A lower bound worked in full for H₂CCHS with C2–H3 at 1.6 Å, (3e, 3o)

The model geometry is planar Cs, with these bond lengths in Å: C1–S 1.69; C1–C2 1.37; C1–H1 1.09; C2–H2 1.09; C2–H3 1.09. Angles: S–C1–C2 123°, H1–C1–C2 118°, H2–C2–C1 121°, H3–C2–C1 121°. Dihedral: S–C1–C2–H2 0°. From there C2–H3 is set to 1.6 Å, the pieces moving rigidly. H is the Coulomb Hamiltonian of 3 electrons in the 3 natural orbitals of a ²A″ CASSCF/cc-pVDZ solution, with 14 inner orbitals (12 a′, 2 a″) kept full.

Orbitals (Cs labels; main atomic weights):
1 (a′): σ(C2–H3); H3 1s 48%, C2 2p 41%
2 (a″): π on S; S 3p 82%, C2 2p 16%
3 (a′): σ*(C2–H3); H3 1s 52%, C2 2p 33%

With E_pq = Σ_σ a†_pσ a_qσ, and leaving out the constant energy of the nuclei and inner orbitals, H = Σ h_pq E_pq + ½ Σ (pq|rs)(E_pq E_rs − δ_qr E_ps). The integrals below, rounded to whole millihartrees (mEh), define this finite model, whose lower bounds say nothing about the continuum. Those not related to them by permutation symmetry are zero.
h₁₁ = −1237, h₂₂ = −761, h₃₃ = −862, h₁₃ = 42
(11|11) = 541, (22|22) = 397, (33|33) = 582, (11|22) = 192, (11|33) = 543, (22|33) = 196
(12|12) = 4, (13|13) = 170, (23|23) = 4
(11|13) = 1, (12|23) = −4, (13|22) = −43, (13|33) = 5

Enclose its lowest doublet energy E by a trial state and a certificate short enough to check.

Energy bounds are rounded outwards (lower ones down, upper ones up), and floors on eigenvalues and the certificate's constant are rounded down. Gaps come from the printed energies.

The determinant Φ with occupations |210⟩ has E₀ = 2h₁₁ + h₂₂ + (11|11) + 2(11|22) − (12|12) = −2314. These orthogonal functions have its spin:
E₃₁²Φ/2, with coupling to Φ (13|13) = 170, lies −2h₁₁ + 2h₃₃ − (11|11) + (33|33) − 2(11|22) + 2(22|33) + (12|12) − (23|23) = 799 above it
On Φ and these, H − E₀ has the lower triangle [0; 170, 799]. The coefficients 1, −0.2 give E ≤ −2314 − 36.04/1.04 ≤ −2348.65. Full CI, which is numerically exact, gives E ≤ −2348.799, so the correlation energy E₀ − E is 34.799 mEh.

On 3 electrons, H is a sum over pairs of K = (h + h′)/2 + v, where h and h′ act on the pair's two electrons and v is their repulsion. A doublet has on average 1.5 singlet and 1.5 triplet pairs. Each costs at least K's lowest eigenvalue for its spin (the D condition). The normalized pair 11 has 2×(−1237)/2 + 541 = −696.0, and 12 has (−1237 − 761)/2 + 192 ± 4. Here are K's blocks, as rounded lower triangles, each with a floor on its eigenvalues that was proved by exact elimination.
Singlet 11, 13, 22, 33: [−696.0; 31.1, −336.5; 4.0, −5.7, −364.0; 170.0, 36.8, 4.0, −280.0] ≥ −757.4
Singlet 12, 23: [−803.0; −26.0, −611.5] ≥ −806.5
Triplet 12, 23: [−811.0; 18.0, −619.5] ≥ −812.7
Triplet 13: −676.5
So E ≥ −1.5×806.5 − 1.5×812.7 = −2428.8, a gap of 230% of the correlation energy.

Holes give the Q condition. The full shell has the Fock elements F₁₁ = −1237 + 541 + 2×192 − 4 + 2×543 − 170 = 600, F₂₂ = −761 + 397 + 2×192 − 4 + 2×196 − 4 = 404, F₃₃ = −862 + 582 + 2×543 − 170 + 2×196 − 4 = 1024 and F₁₃ = −34, and the energy tr(h + F) = −832. Its 3 holes have −F for h and the same repulsion, and form 1.5 singlet and 1.5 triplet pairs.
Singlet 11, 13, 22, 33: [−59.0; 25.5, −99.0; 4.0, −5.7, −7.0; 170.0, 31.1, 4.0, −442.0] ≥ −507.6
Singlet 12, 23: [−306.0; −30.0, −514.0] ≥ −518.3
Triplet 12, 23: [−314.0; 22.0, −522.0] ≥ −524.4
Triplet 13: −439.0
So E ≥ −832 − 1.5×518.3 − 1.5×524.4 ≥ −2396.1, a gap of 136%.

Subtracting squares first does better. Let γ_pq = ⟨E_pq⟩ and Γ_pq,rs = Σ_στ ⟨a†_pσ a†_qτ a_sτ a_rσ⟩ = Γ_qp,sr = Γ_rs,pq in a real state, so that ⟨H⟩ = Σ h_pq γ_pq + ½ Σ (pr|qs) Γ_pq,rs. ‖B‖² is ⟨B†B⟩ summed over any spin components, and σ_pq = a†_p σ a_q with Pauli's matrices.
s₁ = ‖−E₂₂ + 0.19E₁₃ + 0.04E₃₁ + 1‖² = 1 + 0.0016γ₁₁ − γ₂₂ + 0.0361γ₃₃ + 0.46γ₁₃ + 0.0377Γ₁₃,₃₁ + Γ₂₂,₂₂ + 0.0152Γ₁₁,₃₃ − 0.46Γ₁₂,₃₂
s₂ = ‖σ₁₃ − 0.2σ₃₁ + 0.02σ₂₂‖² = 0.12γ₁₁ + 0.0012γ₂₂ + 3γ₃₃ − 2.08Γ₁₃,₁₃ − 1.04Γ₁₃,₃₁ − 0.0012Γ₂₂,₂₂ + 1.2Γ₁₁,₃₃ − 0.064Γ₁₂,₂₃ − 0.032Γ₁₂,₃₂
s₃ = ‖E₁₃ + 0.2E₃₁ + 0.1E₂₂ − 0.1‖² = 0.01 + 0.04γ₁₁ − 0.01γ₂₂ + γ₃₃ − 0.24γ₁₃ + 1.04Γ₁₃,₃₁ + 0.01Γ₂₂,₂₂ + 0.4Γ₁₁,₃₃ + 0.24Γ₁₂,₃₂

In ⟨H⟩ − 191.8s₁ − 118.9s₂ − 34.2s₃, these coefficients change:
constant: −191.8 − 0.01×34.2 ≥ −192.15
γ₁₁: −1237 − 0.0016×191.8 − 0.12×118.9 − 0.04×34.2 ≈ −1252.94
γ₂₂: −761 + 191.8 − 0.0012×118.9 + 0.01×34.2 ≈ −569
γ₃₃: −862 − 0.0361×191.8 − 3×118.9 − 34.2 ≈ −1259.82
γ₁₃: 84 − 0.46×191.8 + 0.24×34.2 = 3.98
Γ₁₃,₁₃: 543 + 2.08×118.9 ≈ 790.31
Γ₁₃,₃₁: 170 − 0.0377×191.8 + 1.04×118.9 − 1.04×34.2 ≈ 250.86
Γ₂₂,₂₂: 198.5 − 191.8 + 0.0012×118.9 − 0.01×34.2 ≈ 6.5
Γ₁₁,₃₃: 170 − 0.0152×191.8 − 1.2×118.9 − 0.4×34.2 ≈ 10.72
Γ₁₂,₂₃: −8 + 0.064×118.9 ≈ −0.39
Γ₁₂,₃₂: −86 + 0.46×191.8 + 0.032×118.9 − 0.24×34.2 ≈ −2.18
Sharing each, unrounded, among its equal moments gives new integrals, and a new K.
Singlet 11, 13, 22, 33: [−711.94; 2.82, −215.21; 4.00, −5.66, −556.00; 10.72, 8.48, 4.00, −677.82] ≥ −715.09
Singlet 12, 23: [−714.97; −0.29, −714.41] ≥ −715.10
Triplet 12, 23: [−722.97; −0.10, −722.41] ≥ −723.00
Triplet 13: at least −716.93
So E ≥ −192.15 − 1.5×715.10 − 1.5×723.00 = −2349.30, a gap of 1.4%, and with the short trial state −2349.30 ≤ E ≤ −2348.65.

What each square buys, with the weights optimized afresh each time:
square | E ≥ with those up to it | E ≥ with all but it
s₁ | −2375.6 | −2428.8
s₂ | −2353.3 | −2368.3
s₃ | −2349.3 | −2353.3

A semidefinite program over all squares of aa, a†a† and a†a (DQG) certifies −2348.824 (a gap of 0.072%, in 0.02 s). Adding T1 and T2′, the sums of two squares of cubic operators whose three-electron terms cancel, gives −2348.800 (exact but for rounding).